Anticommutation bounds for the XYZ model on a doubly bridged pair of tetrahedra

With Pauli matrices X, Y, Z on 8 sites, H is the sum of
2XᵢXⱼ + 3YᵢYⱼ + 4ZᵢZⱼ on i–j = 1–2, 1–3, 1–4, 2–3, 2–4, 3–4, 3–6, 4–5, 5–6, 5–7, 5–8, 6–7, 6–8, 7–8
Bound its lowest eigenvalue E₀.

Bounds, including those on the stars' eigenvalues, are rounded outwards (lower ones down, upper ones up). Percentages come from the printed bounds.

The 42 terms alone give E₀ ≥ −14×2 − 14×3 − 14×4 = −126. If strings P anticommute in pairs, (Σ cP)² = Σ c². Split H into such groups, and add up their minima:
  2X₁X₂ + 3Y₁Y₃ + 4Z₁Z₄ ≥ −√29
  3Y₁Y₂ + 2X₂X₃ + 4Z₂Z₄ ≥ −√29
  4Z₁Z₂ + 3Y₁Y₄ + 2X₂X₄ ≥ −√29
  2X₁X₃ + 3Y₂Y₃ + 4Z₃Z₄ ≥ −√29
  4Z₁Z₃ + 2X₃X₄ + 3Y₃Y₆ ≥ −√29
  2X₁X₄ + 3Y₂Y₄ + 4Z₄Z₅ ≥ −√29
  4Z₂Z₃ + 3Y₃Y₄ + 2X₃X₆ ≥ −√29
  4Z₃Z₆ + 2X₆X₇ + 3Y₆Y₈ ≥ −√29
  2X₄X₅ + 3Y₅Y₆ + 4Z₅Z₇ ≥ −√29
  3Y₄Y₅ + 2X₅X₆ + 4Z₅Z₈ ≥ −√29
  4Z₅Z₆ + 2X₅X₇ + 3Y₅Y₈ ≥ −√29
  3Y₅Y₇ + 2X₅X₈ + 4Z₇Z₈ ≥ −√29
  3Y₆Y₇ + 4Z₆Z₈ + 2X₇X₈ ≥ −√29
  4Z₆Z₇ + 2X₆X₈ + 3Y₇Y₈ ≥ −√29
So E₀ ≥ −14×√29 ≥ −75.393.

Or split H into stars, each with half of each of one site's bonds. Their lowest eigenvalues are at least −8.068 for {1,2,7,8} and −9.863 for {3,4,5,6}, so E₀ ≥ −71.724.

From above, take a stabilizer state with X₁X₃ = Y₁Y₃ = X₂X₄ = Y₂Y₄ = X₅X₇ = Y₅Y₇ = X₆X₈ = Y₆Y₈ = −1. Then Z₁Z₃ = −X₁X₃·Y₁Y₃ = −1, Z₂Z₄ = −X₂X₄·Y₂Y₄ = −1, Z₅Z₇ = −X₅X₇·Y₅Y₇ = −1 and Z₆Z₈ = −X₆X₈·Y₆Y₈ = −1. The other 30 terms average 0, as each anticommutes with one of these (X₁X₂ with Y₁Y₃, Y₁Y₂ with X₁X₃, Z₁Z₂ with X₁X₃, X₁X₄ with Y₁Y₃, Y₁Y₄ with X₁X₃, Z₁Z₄ with X₁X₃, X₂X₃ with Y₁Y₃, Y₂Y₃ with X₁X₃, …). So E₀ ≤ −4×4 − 4×3 − 4×2 = −36.

Diagonalization certifies −42.29870 ≤ E₀ ≤ −42.29869. Relative to that upper bound, the groups are 78% off, the stars 70% and the stabilizer state 15%. A moment bound minimizes ⟨H⟩ requiring only ⟨O†O⟩ ≥ 0, for O in the span of 1 and:
  the 24 single Paulis (21 moments after symmetry): E₀ ≥ −54.001, 28% off
  the 42 terms, knowing only which anticommute (Lovász): E₀ ≥ −75.393, 78% off
  the terms, with their true products (102 moments): E₀ ≥ −42.2987, <0.001% off
  + all strings on a site or bond (168 moments, 0.1 s): E₀ ≥ −42.2987, <0.001% off
  + products of touching terms (312 moments, 2 s): E₀ ≥ −42.2987, <0.001% off
  + products of any two terms (810 moments, 120 s): E₀ ≥ −42.2987, <0.001% off

Uncertified means of each type of term:
term | Lovász | last relaxation | a ground state
XX | −0.371 | −0.312 | −0.312
YY | −0.557 | −0.326 | −0.326
ZZ | −0.743 | −0.355 | −0.355